5 + 7 unequal charges on the sphere S³ with the Coulomb repulsion 1/r

12 classical particles lie on the unit sphere in ℝ⁴: 5 of kind A with charge q = 1 and 7 of kind B with charge q = 2. A pair at chord distance r has the energy qq′ times 1/r. Enclose the lowest total energy E₀.

Bounds are rounded outwards (lower ones down, upper ones up). Unless stated otherwise, gaps come from the printed bounds, and shares of the gap are rounded so that they add up.

With t = x·y = 1 − r²/2, two unit charges have f(t) = 1/(2 − 2t)^(1/2). The zonal polynomials of S³ are P₁ = t, P₂ = (4t² − 1)/3, P₃ = 2t³ − t, P₄ = (16t⁴ − 12t² + 1)/5, … By the addition theorem, Σ_ij z_i z_j P_k(t_ij) ≥ 0 for any weights z.

First take z = q. Then any h = Σ c_k P_k ≤ f with c₁, c₂, … ≥ 0 gives E₀ ≥ [361c₀ − 33h(1)]/2, as Σq = 19 and Σq² = 33. That is the Delsarte–Yudin problem for M = 361/33 ≈ 10.939 equal particles. If their low multipoles vanished, a particle's partners would have Σ t^j = M⟨t^j⟩ − 1, with the uniform average ⟨t^j⟩, that is −1, 1.7348, −1, 0.3674, … The best h of degree m touches f at the nodes t of their Gauss or Radau rule, with weights w, and proves 16.5 Σ w f. The table uses the unrounded t and w.
m | t (w) | f(t) | lower bound
1 | −0.101 (9.94) | 0.6740 | 110.53
2 | −1 (1.68), 0.082 (8.26) | 0.5000, 0.7381 | 114.45
3 | −0.686 (3.23), 0.180 (6.71) | 0.5446, 0.7811 | 115.513

A single h touches f at the same t for all pairs, whatever their charges. Instead give pairs of the kinds a and b their own h_ab = c_ab + Σ G_k[a, b] P_k ≤ f. If the matrices G_k are positive semidefinite, each multipole term T_k = ½ Σ_ij q_i q_j G_k[a_i, a_j] P_k(t_ij) is nonnegative, and E is a constant plus Σ_pairs qq′(f − h_ab) + Σ T_k. A certificate of degree 3, checked in interval arithmetic, is
h_AA = 0.78694 + 0.4836 P₁ + 0.2803 P₂ + 0.1254 P₃
h_AB = 0.77885 + 0.4431 P₁ + 0.2259 P₂ + 0.0762 P₃
h_BB = 0.76753 + 0.4061 P₁ + 0.1821 P₂ + 0.0464 P₃
The G_k pass an exact positivity test, with determinants 5.2×10⁻⁵, 1.2×10⁻⁵, 1.2×10⁻⁵. The constant is qq′c_ab for each pair, less ½q² Σ_k G_k[a, a] for each particle:
E₀ ≥ 10 × 0.78694 + 70 × 0.77885 + 84 × 0.76753 − 2.5 × 0.8893 − 14 × 0.6346 = 115.75377.

Semidefinite programs give the best certificates. The middle columns are the dual optimum's nearest shell with at least 0.05 partners, as t (partners), and are uncertified.
degree | A around A | A around B | B around B | lower bound | seconds
1 | −0.015 (4) | −0.073 (5) | −0.134 (6) | 110.58 | 0.05
2 | 0.222 (3.94) | 0.128 (3.81) | 0.024 (5.25) | 114.55 | 0.07
3 | 0.426 (1.74) | 0.257 (3.38) | 0.078 (4.36) | 115.756 | 0.1
4 | 0.426 (1.74) | 0.257 (3.38) | 0.078 (4.36) | 115.756 | 0.1
7 | 0.426 (1.74) | 0.257 (3.38) | 0.078 (4.36) | 115.756 | 0.2
14 | 0.426 (1.74) | 0.257 (3.38) | 0.078 (4.36) | 115.756 | 0.3

The best of 800 numerical descents has its nearest pairs in these ranges (up to four in a row).
pairs | t (partners) | energy of all such pairs
A around A | 0.45 to 0.4 (1.6), −0.38 (0.4), −0.46 to −0.49 (1.2), −0.66 (0.8) | 7.182
A around B | 0.39 (0.29), 0.31 to 0.26 (2.29), 0.19 (0.29), 0.1 (0.29) | 51.515
B around B | 0.22 to 0.05 (2.86), −0.05 (0.57), −0.13 to −0.15 (1.14), −0.66 (0.29) | 57.207
So 115.756 ≤ E₀ ≤ 115.904. Relative to the correlation energy (the 23.30 saved over random positions), the gap is 1.7% with a single h of degree 3, and with matrices 23% at degree 1, 5.8% at 2, 0.64% at 3, 0.64% at 4, 0.64% at 7 and 0.64% at 14.

From unrounded values, the last gap comes from f − h on AB pairs (45%), f − h on BB pairs (35%), f − h on AA pairs (8%), T₃ (7%) and other terms, each no larger (5% in all). In the degree-14 certificate, the top eigenvectors of G₁, G₂, …, times the charges, weight a B 1.83, 1.61, 1.22 times as much as an A, against the charge ratio 2.